11 repelling beads joined by 10 springs into a tree

Classical beads a to k move in three dimensions. Each of the springs ab, bc, bk, cd, de, dg, di, ef, gh, ij has the energy r²/2, and each of the 55 pairs of beads adds 1/r, r being their distance. Springs can cross. Enclose the lowest energy E₀.

Bounds are rounded outwards (lower ones down, upper ones up), the best c down, and energies in other dimensions up. Unless stated otherwise, gaps come from the printed bounds, and shares of the gap are rounded so that they add up.

For any w > 0, 1/r ≥ m(w) − wr²/2 with m = (3/2)w^(1/3), and equality at w = 1/r³. Giving each pair a weight w leaves Σ m(w) plus a quadratic form in the positions, with the matrix Ω = L − L(w), where L is the springs' graph Laplacian and L(w) that of the weights. So Ω ⪰ 0 proves E₀ ≥ Σ m(w).

Equal weights. The degrees are 1, 3, 2, 4, 2, 1, 2, 1, 2, 1, 1, and det(λ − L) = λ(λ − 1)(λ² − 3λ + 1)²(λ⁵ − 13λ⁴ + 59λ³ − 111λ² + 79λ − 11). Its lowest nonzero root, 0.181, must cover the eigenvalue 11w of L(w), so w = 0.01645 (rounded down) and E₀ ≥ 20.98.

Paths. There are 10, 13, 14, 12, 6 pairs at graph distances D = 1, 2, 3, 4, 5. Try w = c/D³. By Cauchy–Schwarz a pair's r² is at most D times the sum of r² along a shortest path, so it loads each spring there by c/D², shared equally among such paths. The loads, divided by c, are
cd: 1 + 4/4 + 8/9 + 9/16 + 6/25 = 3.6914
bc: 1 + 3/4 + 5/9 + 9/16 + 6/25 = 3.1081
de dg di: 1 + 4/4 + 6/9 + 5/16 + 2/25 = 3.0592
ab bk: 1 + 2/4 + 1/9 + 3/16 + 3/25 = 1.9186
ef gh ij: 1 + 1/4 + 3/9 + 3/16 + 2/25 = 1.8508
Loads up to 1 keep Ω ⪰ 0, so c ≈ 0.2709. The unrounded c gives m ≈ 0.97057, 0.48529, 0.32352, 0.24264, 0.19411 and E₀ ≥ 24.62. Testing Ω directly allows c = 0.3756, for 27.45.

Free weights. E is convex in the Gram matrix of the beads, so its minimum in 10 dimensions is easy to find, and its unrounded distances give the best w, here rounded down.
pairs | D | r | w | m | r in 3D
ab bk | 1 | 1.229 | 0.538 | 1.21998 | 1.23
bc | 1 | 1.555 | 0.266 | 0.96468 | 1.56
cd | 1 | 1.707 | 0.2 | 0.87721 | 1.71
de dg di | 1 | 1.525 | 0.282 | 0.98365 | 1.52
ef gh ij | 1 | 1.203 | 0.574 | 1.24660 | 1.20
ac ck | 2 | 2.560 | 0.0596 | 0.58592 | 2.56
ak | 2 | 1.788 | 0.174 | 0.83742 | 1.78
bd | 2 | 3.262 | 0.0288 | 0.45979 | 3.27
ce cg ci | 2 | 2.710 | 0.0502 | 0.55334 | 2.71–2.72
df dh dj | 2 | 2.728 | 0.0492 | 0.54964 | 2.73
eg ei gi | 2 | 2.415 | 0.0709 | 0.62083 | 2.41–2.42
ad dk | 3 | 4.202 | 0.0134 | 0.35628 | 4.21
be bg bi | 3 | 4.122 | 0.0142 | 0.36323 | 4.12–4.13
cf ch cj | 3 | 3.772 | 0.0186 | 0.39743 | 3.77–3.78
eh ej fg fi gj hi | 3 | 3.439 | 0.0245 | 0.43566 | 3.43–3.44
ae ag ai ek gk ik | 4 | 5.004 | 0.00798 | 0.29975 | 4.77–5.26
bf bh bj | 4 | 5.048 | 0.00777 | 0.29710 | 5.05–5.06
fh fj hj | 4 | 4.297 | 0.0126 | 0.34905 | 4.29–4.30
af ah aj fk hk jk | 5 | 5.866 | 0.00495 | 0.25564 | 5.50–6.25
Ω has the diagonal 0.176, 1.563, 1.208, 2.751, 0.873, 0.266, 0.873, 0.266, 0.873, 0.266, 0.176, and exact elimination finds only the positive pivots 0.176, 0.352, 0.240, 0.699, 0.572, 0.005, 0.409, 0.001, 0.01, 0.0003. So E₀ ≥ 29.492. Weights of 14 digits (0.02 s) give 29.5069, and with the best of 150 descents in 3D,
29.5069 ≤ E₀ ≤ 29.5124.

Relative to the upper bound, the gap is 29% with equal weights, 17% with paths, 7.0% with the best c and 0.019% with free weights. The relaxed optimum spans 4 dimensions (numerically), with Σx² = 46.5, 12.1, 12.1, 1.60 along its principal axes. The trial has Σx² = 46.7, 13.6, 12.2. Of the gap, from unrounded values, 0.1% is the quadratic form Ω, and the tangents lose 99.9%, led by the rows of af (58.2%) and ae (40.6%). The best energies found in 1D (36.3223) and in 2D (29.8323) obey the same bound.